Closed-form bounds for an acyclic C₁₃H₁₅ radical in the Hubbard model

The molecule is C₁₃H₁₅, with the SMILES [CH2]C=C(C=C)C=CC(=C)C=CC=C. Its 13 carbons, numbered in that order, have one π orbital each, and the 12 bonds are 1–2–3–4–5, 6–7–8–9, 10–11–12–13, 3–6 and 8–10. The Hamiltonian is H = −t Σ hᵢⱼ + U Σ nᵢ↑nᵢ↓, where hᵢⱼ = Σσ (c†ᵢσ cⱼσ + h.c.) hops along a bond. Here t = 1 and U = 4, so energies are in units of t.

We bracket E₀, the lowest energy of this finite lattice model with 13 π electrons, from the bond graph and its spectrum. Working figures are rounded, while bounds come from interval arithmetic.

Bounds are rounded outwards (lower ones down, upper ones up), and working figures to the nearest. Gaps and percentages come from the printed bounds, and a percentage after “at least” is rounded down.

The graph is bipartite, with the seven atoms 1, 3, 5, 7, 9, 10 and 12 on one sublattice and six on the other, so by Lieb's theorem the ground state has spin 1/2. Its adjacency matrix A has one zero eigenvalue, and the others are ±x, where y = x² solves y⁶ − 12y⁵ + 53y⁴ − 107y³ + 101y² − 41y + 5 = 0. So x = 2.10531, 1.87154, 1.45632, 1, 0.85937 and 0.45346. Dropping the repulsion gives E₀ ≥ −2Σx ≥ −15.492.

Langer and Mattis's bound splits H − 13 by spin, into two copies of Tσ + Σsᵢ(nᵢσ − ½), where Tσ is one spin's hopping and sᵢ = 2nᵢ,−σ − 1 = ±1 is conserved. With s the diagonal matrix of those signs, each is at least −½tr√(A² + 1 − (As + sA)). Changing sign on one sublattice reverses only the last term, so by concavity it can be dropped:
E₀ ≥ 13 − tr√(A² + 1) ≈ 13 − 2(2.33074 + 2.12195 + 1.76660 + 1.41421 + 1.31853 + 1.09801) − 1 = −8.10008, and the certified bound is E₀ ≥ −8.101.

Counting closed walks avoids the eigenvalues. From tr A² = 24, Jensen's inequality gives E₀ ≥ 13 − 13√(24/13 + 1) ≥ −8.932. The graph has 12 bonds, 13 two-bond paths, 13 three-bond paths and two three-armed stars, so tr A⁴ = 2×12 + 4×13 = 76 and tr A⁶ = 2×12 + 12×13 + 6×13 + 12×2 = 282. The Gauss rule with these moments of y = x² has nodes at the roots of 206y² − 921y + 496, 0.626 and 3.845, with weights 8.072 and 4.928. It can only overestimate √(y + 1), whose fourth derivative is negative, so E₀ ≥ −8.141, which recovers 95% of the 0.831 that Jensen lost.

For upper bounds, let the two spins fill the negative levels of −A with opposite staggered potentials ±Δ. At Δ = 1.6, with ω = √(x² + Δ²), each eigenvalue ±x contributes −x²/ω to the hopping energy and Δ/ω to the total staggered moment.

x | eigenvalues | ω | x²/ω | Δ/ω
2.10531 | 2 | 2.644 | 1.676 | 0.605
1.87154 | 2 | 2.462 | 1.423 | 0.650
1.45632 | 2 | 2.164 | 0.980 | 0.739
1.00000 | 2 | 1.887 | 0.530 | 0.848
0.85937 | 2 | 1.816 | 0.407 | 0.881
0.45346 | 2 | 1.663 | 0.124 | 0.962
0.00000 | 1 | 1.600 | 0.000 | 1.000

The hopping energy is −10.280, and the moment per atom is m = 0.7977. Each atom's double occupancy is (1 − mᵢ²)/4, and uneven moments only lower the total, so this spin-density wave's repulsion is at most 13(1 − m²) ≈ 4.728, and E₀ ≤ −5.552. A self-consistent unrestricted determinant reaches −5.600, with |n↑ − n↓| = 0.89 (9), 0.88 (13), 0.87 (1, 5), 0.78 (7, 10), 0.77 (2, 4, 6, 11), 0.76 (12) and 0.68 (3, 8) on the atoms in brackets.

A product of singlets puts the two-electron ground state on 2–3, 4–5, 6–7, 8–9, 10–11 and 12–13 (2 − √8 = −0.8284 each), and leaves one electron on atom 1. The other six bonds average to zero, so E₀ ≤ −4.970.

With the unrestricted determinant, −8.101 ≤ E₀ ≤ −5.600, a gap of 45% of that state's binding energy from separate atoms. A matrix-product state of bond dimension 200 reaches −6.984, so at least 55% of that gap is on the upper side. Redoing the closed-form constructions at other U gives:

U | E₀ ≥ | ≤ spin-density wave | ≤ product of singlets | gap to the best of these
0.5 | −14.086 | −13.876 | −10.593 | 1.5%
1 | −12.859 | −12.276 | −9.369 | 4.7%
2 | −10.857 | −9.253 | −7.416 | 17%
8 | −5.162 | −2.939 | −2.832 | 76%
16 | −2.867 | −1.492 | −1.477 | 92%